9 repelling beads joined by 9 springs

Classical beads a to i move in three dimensions. Each of the springs ab, ah, bc, bd, de, ef, ei, fg, gh has the energy r²/2, and each of the 36 pairs of beads adds 1/r², r being their distance. Springs can cross. Enclose the lowest energy E₀.

Bounds are rounded outwards (lower ones down, upper ones up), the best c down, and energies in other dimensions up. Gaps come from the printed bounds.

For any w > 0, 1/r² ≥ m(w) − wr²/2 with m = √(2w), and equality at w = 2/r⁴. Giving each pair a weight w leaves Σ m(w) plus a quadratic form in the positions, with the matrix Ω = L − L(w), where L is the springs' graph Laplacian and L(w) that of the weights. So Ω ⪰ 0 proves E₀ ≥ Σ m(w).

Equal weights. The degrees are 2, 3, 1, 2, 3, 2, 2, 2, 1, and det(λ − L) = λ(λ⁴ − 9λ³ + 26λ² − 26λ + 7)(λ⁴ − 9λ³ + 26λ² − 28λ + 9). Its lowest nonzero root, 0.4236, must cover the eigenvalue 9w of L(w), so w = 0.04706 (rounded down) and E₀ ≥ 11.04.

Paths. There are 9, 11, 11, 5 pairs at graph distances D = 1, 2, 3, 4. Try w = c/D⁴. By Cauchy–Schwarz a pair's r² is at most D times the sum of r² along a shortest path, so it loads each spring there by c/D³, shared equally among such paths. The loads, divided by c, are
bd de: 1 + 3/8 + 5/27 + 3/64 = 1.6071
ab ef: 1 + 3/8 + 4/27 + 2/64 = 1.5544
ah fg: 1 + 2/8 + 4/27 + 1/64 = 1.4138
gh: 1 + 2/8 + 3/27 + 2/64 = 1.3924
bc ei: 1 + 2/8 + 2/27 + 3/64 = 1.3709
Loads up to 1 keep Ω ⪰ 0, so c ≈ 0.622. The unrounded c gives m ≈ 1.1156, 0.2789, 0.1240, 0.0697 and E₀ ≥ 14.82. Testing Ω directly allows c = 0.7204, for 15.94.

Free weights. E is convex in the Gram matrix of the beads, so its minimum in 8 dimensions is easy to find, and its unrounded distances give the best w, here rounded down.
pairs | D | r | w | m
ab ef | 1 | 1.379 | 0.552 | 1.050714
ah fg | 1 | 1.326 | 0.647 | 1.137541
bc ei | 1 | 1.301 | 0.698 | 1.181524
bd de | 1 | 1.397 | 0.524 | 1.023719
gh | 1 | 1.317 | 0.664 | 1.152389
ac fi | 2 | 2.349 | 0.0657 | 0.362491
ad df | 2 | 2.292 | 0.0725 | 0.380789
ag fh | 2 | 2.370 | 0.0633 | 0.355809
be | 2 | 2.685 | 0.0384 | 0.277128
bh eg | 2 | 2.520 | 0.0496 | 0.314960
cd di | 2 | 2.408 | 0.0594 | 0.344674
ae bf | 3 | 3.126 | 0.0209 | 0.204450
af | 3 | 2.932 | 0.027 | 0.232379
bg eh | 3 | 3.144 | 0.0204 | 0.201990
bi ce | 3 | 3.800 | 0.00958 | 0.138420
ch gi | 3 | 3.646 | 0.0113 | 0.150333
dg dh | 3 | 2.889 | 0.0287 | 0.239583
ai cf | 4 | 4.409 | 0.00529 | 0.102859
cg hi | 4 | 4.421 | 0.00523 | 0.102274
ci | 4 | 4.748 | 0.00393 | 0.088657
Ω has the diagonal 0.546, 1.087, 0.142, 0.631, 1.087, 0.546, 0.51, 0.51, 0.142, and exact elimination finds only the positive pivots 0.546, 0.720, 0.05, 0.201, 0.286, 0.300, 0.009, 0.0004. So E₀ ≥ 16.3348. Weights of 14 digits (<0.01 s) give 16.343101, and with the best of 150 descents in 3D,
16.343101 ≤ E₀ ≤ 16.343102.

Relative to the upper bound, the gap is 32% with equal weights, 9.3% with paths, 2.5% with the best c and under 0.0001% with free weights. The relaxed optimum spans 2 dimensions (numerically), with Σx² = 20.0, 13.4 along its principal axes. In a ground state the form ½ Σ Ω_ij x_i·x_j of the 14-digit weights can't exceed their gap, 1×10⁻⁶. Past its lowest 3, the eigenvalues of that Ω exceed 0.13, so the squared distances from a plane sum to at most 2×10⁻⁵. In 1D the best found is 26.752.